The equation of state of the t–J model on the frustrated diamond chain

Spin-½ electrons move on an infinite one-dimensional lattice with sites A, B and C in each cell, and the operators c are projected so that no site is doubly occupied. Each cell's bonds, with the far end's cell offset in brackets, are of two types:
  α (sides): A–B, A–C, B–A(1), C–A(1), with t = −1, J = 0.4
  β (short diagonals): B–C, with t = −0.3, J = 0.04
Coordination numbers are 4 for A, and 3 for B and C.

  H = Σ_bonds [−t T_ij + J(S_i·S_j − (1/4) n_i n_j)],

with T_ij = Σ_σ (c†_iσ c_jσ + h.c.), n_i = n_i↑ + n_i↓ and S_i the spin at i. Let e(n) be the ground-state energy per site at n electrons per site. What do bounds on it prove about the chemical potential, the charge gap at n = 1/3 and phase separation?

Bounds are rounded outwards (lower ones down, upper ones up), the lines' intercepts down and trial values Φ up. Percentages come from the printed numbers.

Lower bounds come from Anderson's argument. In a symmetry-averaged state equivalent terms have equal means, so one cell of H − μ Σ n_i has the same mean as any cluster operator h with the same total coefficient for each type of term. That mean is at least the lowest level of h over all particle numbers. The equivalent sites are B ~ C. The coefficients are optimized on the sites A0 B0 C0 A1 B1, and then on A0 B0 C0 A1 B1 C1 A2 B2 C2 A3, there with T_ij and S_i·S_j allowed on further pairs, in 3 s a point. Sites are named by position, so B1 is site B of cell 1. Upper bounds are from matrix-product states of bond dimension up to 56. The gap between the two is given relative to the energy that the upper bound gains over uncorrelated sites, filled at random.

At n = 1/3, with sites numbered from 1 as listed, the coefficients on five sites, at μ = −1.56, round to
  h = 1.31(T_12 + T_13)/2 + 2.32(T_24 + T_34)/2 + 0.37 T_45 + 0.3 T_23 + 0.45(S_1·S_2 + S_1·S_3)/2 + 1.05(S_2·S_4 + S_3·S_4)/2 + 0.1 S_4·S_5 + 0.04 S_2·S_3 + 0.1(n_1 n_2 + n_1 n_3)/2 − 0.71(n_2 n_4 + n_3 n_4)/2 + 0.21 n_4 n_5 − 0.01 n_2 n_3 + 0.5 n_1 + 1.06 n_4 + 2.89(n_2 + n_3)/2 + 0.23 n_5.
With 0, 1, 2, … electrons the lowest levels are about 0.00, −0.678, −0.678, −0.18, 1.37, 3.53. The proved minimum gives e ≥ [−0.6784 − 1.56]/3 ≥ −0.7462.

The table's other lower bounds, including all those on 10 sites, come from separate certificates that are not shown. Unless stated otherwise, what follows uses the better lower bound in each row. Each certificate holds at every density, as a line of slope μ below e(n).
n | lower bound, 5 sites | lower bound, 10 sites | upper bound | uncorrelated sites | gap | the better bound's line
1/9 | −0.2981 | −0.2931 | −0.2858 | −0.0017 | 2.6% | −0.0308 − 2.361n
1/6 | −0.4471 | −0.4211 | −0.4092 | −0.0038 | 2.9% | −0.0473 − 2.243n
1/3 | −0.7462 | −0.6809 | −0.6633 | −0.0152 | 2.7% | −0.3503 − 0.992n
4/9 | −0.8363 | −0.7451 | −0.7239 | −0.0270 | 3.0% | −0.6371 − 0.243n
1/2 | −0.8395 | −0.7520 | −0.7345 | −0.0342 | 2.5% | −0.737 − 0.03n
2/3 | −0.7991 | −0.7300 | −0.7250 | −0.0607 | 0.75% | −1.0574 + 0.491n
7/9 | −0.7111 | −0.6577 | −0.6429 | −0.0827 | 2.6% | −1.2846 + 0.806n
5/6 | −0.6403 | −0.6014 | −0.5886 | −0.0949 | 2.6% | −1.6398 + 1.246n
8/9 | −0.5503 | −0.5211 | −0.5136 | −0.1080 | 1.8% | −1.9496 + 1.607n
Exactly, e(0) = 0.

Since e is convex, its slopes on either side of n lie between those of any chords to a lower and a higher density. The best chords give:
  n = 1/9: μ ≥ (−0.2931 − 0)/(1/9) ≥ −2.64 and μ ≤ (−0.4092 + 0.2931)/(1/18) ≤ −2.08
  n = 1/6: μ ≥ (−0.4211 + 0.2858)/(1/18) ≥ −2.44 and μ ≤ (−0.6633 + 0.4211)/(1/6) ≤ −1.45
  n = 1/3: μ ≥ (−0.6809 + 0.4092)/(1/6) ≥ −1.64 and μ ≤ (−0.7239 + 0.6809)/(1/9) ≤ −0.38
  n = 4/9: μ ≥ (−0.7451 + 0.6633)/(1/9) ≥ −0.74 and μ ≤ (−0.7250 + 0.7451)/(2/9) ≤ 0.10
  n = 1/2: μ ≥ (−0.7520 + 0.7239)/(1/18) ≥ −0.51 and μ ≤ (−0.7250 + 0.7520)/(1/6) ≤ 0.17
  n = 2/3: μ ≥ (−0.7300 + 0.7345)/(1/6) ≥ 0.02 and μ ≤ (−0.6429 + 0.7300)/(1/9) ≤ 0.79
  n = 7/9: μ ≥ (−0.6577 + 0.7250)/(1/9) ≥ 0.60 and μ ≤ (−0.5886 + 0.6577)/(1/18) ≤ 1.25
  n = 5/6: μ ≥ (−0.6014 + 0.6429)/(1/18) ≥ 0.74 and μ ≤ (−0.5136 + 0.6014)/(1/18) ≤ 1.59
  n = 8/9: μ ≥ (−0.5211 + 0.5886)/(1/18) ≥ 1.21
The charge gap at n = 1/3, the jump of the slope, is at most −0.38 + 1.64 = 1.26. Chords cannot show that it is positive.

If two densities coexist, e is linear between them. That rules out these pairs, and any that enclose them:
  0 and 1/6: mixed with weights 1/3 and 2/3, they have energy at least −0.2808, but e(1/9) ≤ −0.2858;
  1/9 and 1/3: mixed with weights 3/4 and 1/4, they have energy at least −0.3901, but e(1/6) ≤ −0.4092;
  1/6 and 4/9: mixed with weights 2/5 and 3/5, they have energy at least −0.6155, but e(1/3) ≤ −0.6633;
  1/3 and 2/3: mixed with weights 1/2 and 1/2, they have energy at least −0.7055, but e(1/2) ≤ −0.7345;
  1/2 and 7/9: mixed with weights 2/5 and 3/5, they have energy at least −0.6955, but e(2/3) ≤ −0.7250;
  2/3 and 8/9: mixed with weights 1/2 and 1/2, they have energy at least −0.6256, but e(7/9) ≤ −0.6429.

At a given μ the density minimizes e − μn. A line a + sn and a trial value Φ of e − μn then require a + (s − μ)n ≤ Φ.
  At μ = −1.6 the state with n = 1/6 reaches −0.1425, so n ≥ (−0.1425 + 0.0473)/(−2.243 + 1.6) ≥ 0.14 and n ≤ (−0.1425 + 0.3503)/(−0.992 + 1.6) ≤ 0.35.
  At μ = −0.8 the state with n = 1/3 reaches −0.3966, so n ≥ (−0.3966 + 0.0473)/(−2.243 + 0.8) ≥ 0.24 and n ≤ (−0.3966 + 0.6371)/(−0.243 + 0.8) ≤ 0.44.
  At μ = 0 the state with n = 1/2 reaches −0.7345, so n ≥ (−0.7345 + 0.6371)/(−0.243) ≥ 0.40 and n ≤ (−0.7345 + 1.0574)/0.491 ≤ 0.66.
  At μ = 0.8 the state with n = 7/9 reaches −1.2651, so n ≥ (−1.2651 + 1.0574)/(0.491 − 0.8) ≥ 0.67 and n ≤ (−1.2651 + 1.6398)/(1.246 − 0.8) ≤ 0.85.